Building Bazley's bound for ¹A′, ³A′ and ³A″ in BeHe₂⁶⁺ (isosceles triangle with apex angle 120°, R = 1 bohr)

Two electrons move in the continuum around fixed nuclei: Be and He(2) are each a distance R from He(1), at an angle of 120°, where R = 1. In atomic units Ĥ = h₁ + h₂ + 1/r₁₂, with h = −∇²/2 − 4/r_Be − 2/r_He(1) − 2/r_He(2). Energies omit the nuclear repulsion, 4/1 + 8/1 + 8/1.732 ≈ 16.619. The point group is Cs, with Be at (0.66, 0, 0), He(1) at (−0.28, −0.33, 0) and He(2) at (−1.04, 0.33, 0). In each of the sectors ¹A′ (totally symmetric), ³A′ and ³A″ (transforming like z), the levels are E₀ ≤ E₁ ≤ …, with each multiplet counted once. Which configurations carry the lower bound on E₀?

Bounds are rounded outwards (lower ones down, upper ones up). Gaps and percentages come from the printed numbers.

The states of h below −1.52 are counted by the eigenvalues above 1 of its Birman–Schwinger kernel. Expanding that in 1950 Sturmians, with a bound on the rest, shows that eigenvalue number 30 is at most 0.986, so there are only 29: 19×a′ + 10×a″. Gaussian orbitals |i⟩ approximate those, and 5×a′ + 2×a″ more, marked °, allow for correlation. Bounds on their residuals prove h ≥ Σ eᵢ|i⟩⟨i| − 1.52(1 − P), where P projects on all 36. These are the main ones used below, with their radius about the centre of charge, their mean inverse distance from each kind of centre (which shows where they sit) and their e:

orbital | √⟨r²⟩ | ⟨1/r_Be⟩ | ⟨1/r_He(1)⟩ | ⟨1/r_He(2)⟩ | e
1a′ | 0.749 | 3.91 | 1.09 | 0.60 | −11.277
2a′ | 0.833 | 1.13 | 2.14 | 1.31 | −7.501
3a′ | 1.15 | 0.87 | 1.32 | 1.66 | −5.511
1a″ | 1.14 | 1.09 | 0.98 | 0.67 | −4.849
4a′ | 1.2 | 1.09 | 0.93 | 1.02 | −4.598
5a′ | 1.6 | 1.11 | 0.68 | 0.51 | −4.051
6a′ | 1.4 | 0.90 | 0.96 | 0.78 | −3.621
2a″ | 1.5 | 0.78 | 0.78 | 0.78 | −3.408
7a′ | 1.9 | 0.69 | 0.80 | 0.63 | −3.231
3a″ | 1.8 | 0.64 | 0.68 | 0.56 | −2.902
4a″ | 2.3 | 0.58 | 0.56 | 0.44 | −2.542
12a′ | 2.7 | 0.56 | 0.48 | 0.43 | −2.179
10a″ | 3.9 | 0.36 | 0.36 | 0.30 | −1.556
20a′° | 1.6 | 2.03 | 1.19 | 0.75 | −1.240
22a′° | 1.7 | 1.73 | 1.21 | 0.73 | −0.787
23a′° | 1.7 | 3.06 | 0.85 | 0.56 | −0.740
12a″° | 2.0 | 1.23 | 1.06 | 0.62 | −0.285

Without repulsion a configuration has its bare energy, the sum of its e. A state with an electron outside P is only known to lie above −11.277 − 1.52 = −12.797, a ceiling on every bound from these orbitals. Bazley's projection restores part of the repulsion: by Cauchy–Schwarz, 1/r₁₂ is at least the operator that is (Q r₁₂ Q)⁻¹ on a set Q of configurations and 0 elsewhere, so that replacement lowers every level. A bound is set either by an eigenvalue of the matrix inside Q or by something left outside. Q starts from the lowest configuration. Each later step adds the lowest one outside if that holds the bound down, and otherwise the one that gains most at that step. The first few give a certificate: with their bare energies D on a diagonal and a rounded matrix M ≥ Q r₁₂ Q, completing squares in D + M⁻¹ − x leaves as many negative ones as there are eigenvalues below x. That is done with the exact M⁻¹ and shown rounded, without terms under 0.0005, and rounding M and x can leave it a little below the table's row for the same configurations. The conclusions use each table's last row, and not these short certificates.

¹A′ has 24·25/2 (a′⊗a′) + 12·13/2 (a″⊗a″) = 378 configurations. From above, 256 correlated Gaussians give −20.2403, which leaves 2.3137 to recover from bare (1a′)².

added to Q | its bare energy | bound set by | E₀ ≥ | recovered
(1a′)² | −11.277 − 11.277 = −22.554 | Q's matrix | −20.787 | 76.4%
1a′ 5a′ | −11.277 − 4.051 = −15.328 | Q's matrix | −20.746 | 78.1%
1a′ 2a′ | −11.277 − 7.501 = −18.778 | Q's matrix | −20.706 | 79.9%
1a′ 23a′° | −11.277 − 0.740 = −12.017 | Q's matrix | −20.676 | 81.2%
1a′ 12a′ | −11.277 − 2.179 = −13.456 | Q's matrix | −20.656 | 82.0%
1a′ 7a′ | −11.277 − 3.231 = −14.508 | Q's matrix | −20.646 | 82.5%
1a′ 22a′° | −11.277 − 0.787 = −12.064 | Q's matrix | −20.637 | 82.9%
all 378 |  | Q's matrix | −20.497 | 88.9%

For the first three, with x = −20.711:

rows of M | rows of M⁻¹, to four decimals | diagonal of D + M⁻¹ − x
0.567  −0.140  −0.143 | 1.8687  0.1920  0.2286 | 0.0257
−0.140  1.348  0.012 | 0.1920  0.7616  0.0158 | 6.1446
−0.143  0.012  1.159 | 0.2286  0.0158  0.8909 | 2.8239

The quadratic form is about 6.145(v₂ + 0.031v₁ + 0.003v₃)² + 2.824(v₃ + 0.081v₁)² + 0.0013v₁². Outside Q nothing is below 1a′ 3a′ at −16.788, so E₀ ≥ −20.711, against the table's −20.706.

³A′ has 24·23/2 (a′⊗a′) + 12·11/2 (a″⊗a″) = 342 configurations. From above, 256 correlated Gaussians give −17.8373, which leaves 0.9407 to recover from bare 1a′ 2a′.

added to Q | its bare energy | bound set by | E₀ ≥ | recovered
1a′ 2a′ | −11.277 − 7.501 = −18.778 | Q's matrix | −17.983 | 84.5%
1a′ 3a′ | −11.277 − 5.511 = −16.788 | Q's matrix | −17.969 | 86.0%
1a′ 4a′ | −11.277 − 4.598 = −15.875 | Q's matrix | −17.958 | 87.2%
2a′ 5a′ | −7.501 − 4.051 = −11.552 | Q's matrix | −17.954 | 87.6%
2a′ 4a′ | −7.501 − 4.598 = −12.099 | Q's matrix | −17.951 | 87.9%
2a′ 20a′° | −7.501 − 1.240 = −8.741 | Q's matrix | −17.949 | 88.1%
2a′ 6a′ | −7.501 − 3.621 = −11.122 | Q's matrix | −17.946 | 88.4%
all 342 |  | Q's matrix | −17.913 | 92.0%

For the first three, with x = −17.959:

rows of M | rows of M⁻¹, to four decimals | diagonal of D + M⁻¹ − x
1.258  −0.223  −0.194 | 0.8309  0.1111  0.1058 | 0.0119
−0.223  1.485  0.192 | 0.1111  0.7011  −0.0855 | 1.8721
−0.194  0.192  1.322 | 0.1058  −0.0855  0.7844 | 2.8684

The quadratic form is about 2.868(v₃ + 0.037v₁ − 0.030v₂)² + 1.870(v₂ + 0.061v₁)² + 0.0010v₁². Outside Q nothing is below 1a′ 5a′ at −15.328, so E₀ ≥ −17.959, against the table's −17.958.

³A″ has 24·12 (a′⊗a″) = 288 configurations. From above, 256 correlated Gaussians give −15.1622, which leaves 0.9638 to recover from bare 1a′ 1a″.

added to Q | its bare energy | bound set by | E₀ ≥ | recovered
1a′ 1a″ | −11.277 − 4.849 = −16.126 | Q's matrix | −15.300 | 85.7%
1a′ 4a″ | −11.277 − 2.542 = −13.819 | Q's matrix | −15.283 | 87.5%
1a′ 2a″ | −11.277 − 3.408 = −14.685 | Q's matrix | −15.272 | 88.6%
1a″ 5a′ | −4.849 − 4.051 = −8.900 | Q's matrix | −15.266 | 89.2%
1a′ 12a″° | −11.277 − 0.285 = −11.562 | Q's matrix | −15.260 | 89.9%
1a′ 10a″ | −11.277 − 1.556 = −12.833 | Q's matrix | −15.252 | 90.7%
2a′ 2a″ | −7.501 − 3.408 = −10.909 | Q's matrix | −15.249 | 91.0%
all 288 |  | Q's matrix | −15.216 | 94.4%

For the first three, with x = −15.273:

rows of M | rows of M⁻¹, to four decimals | diagonal of D + M⁻¹ − x
1.210  −0.264  −0.234 | 0.8692  0.0959  0.1129 | 0.0162
−0.264  2.213  0.152 | 0.0959  0.4653  −0.0289 | 1.9193
−0.234  0.152  1.672 | 0.1129  −0.0289  0.6165 | 1.2045

The quadratic form is about 1.919(v₂ + 0.050v₁ − 0.015v₃)² + 1.204(v₃ + 0.095v₁)² + 0.0006v₁². Outside Q nothing is below 1a′ 3a″ at −14.179, so E₀ ≥ −15.273, against the table's −15.272.

Taking out of the full Q every configuration with an orbital of one symmetry lowers the bounds by:

orbitals | ¹A′ | ³A′ | ³A″
a′ | 2.057 (to bare (1a′)²) | 0.865 (to bare 1a′ 2a′) | 0.910 (to bare 1a′ 1a″)
a″ | 0.025 | 0.002 | 0.910 (to bare 1a′ 1a″)

The full bounds took 25 s. In the vector that attains each (uncertified), the slack comes from the projected repulsion and from replacing h by e. Those two parts reach from the unrounded bound up to that vector's own true energy, and so need not add up to the gap to the Gaussians' upper bound. That gap is also given relative to the ionization energy (the ion's ground energy, from a separate trial function, less this level's upper bound: −11.241 + 20.240 = 8.999 for ¹A′, −11.241 + 17.837 = 6.596 for ³A′, −11.241 + 15.162 = 3.921 for ³A″).

sector | leading weights | true − projected repulsion | ⟨h₁ + h₂⟩ − bare | gap
¹A′ | (1a′)² 0.981, 1a′ 2a′ 0.012, 1a′ 5a′ 0.0027 | 2.1687 − 1.9585 = 0.2102 | 0.0725 | 0.2567 (2.9%)
³A′ | 1a′ 2a′ 0.991, 1a′ 3a′ 0.0054, 1a′ 4a′ 0.0019 | 0.8580 − 0.8428 = 0.0152 | 0.0625 | 0.0757 (1.1%)
³A″ | 1a′ 1a″ 0.977, 1a′ 2a″ 0.014, 1a′ 4a″ 0.0053 | 0.8832 − 0.8655 = 0.0177 | 0.0399 | 0.0538 (1.4%)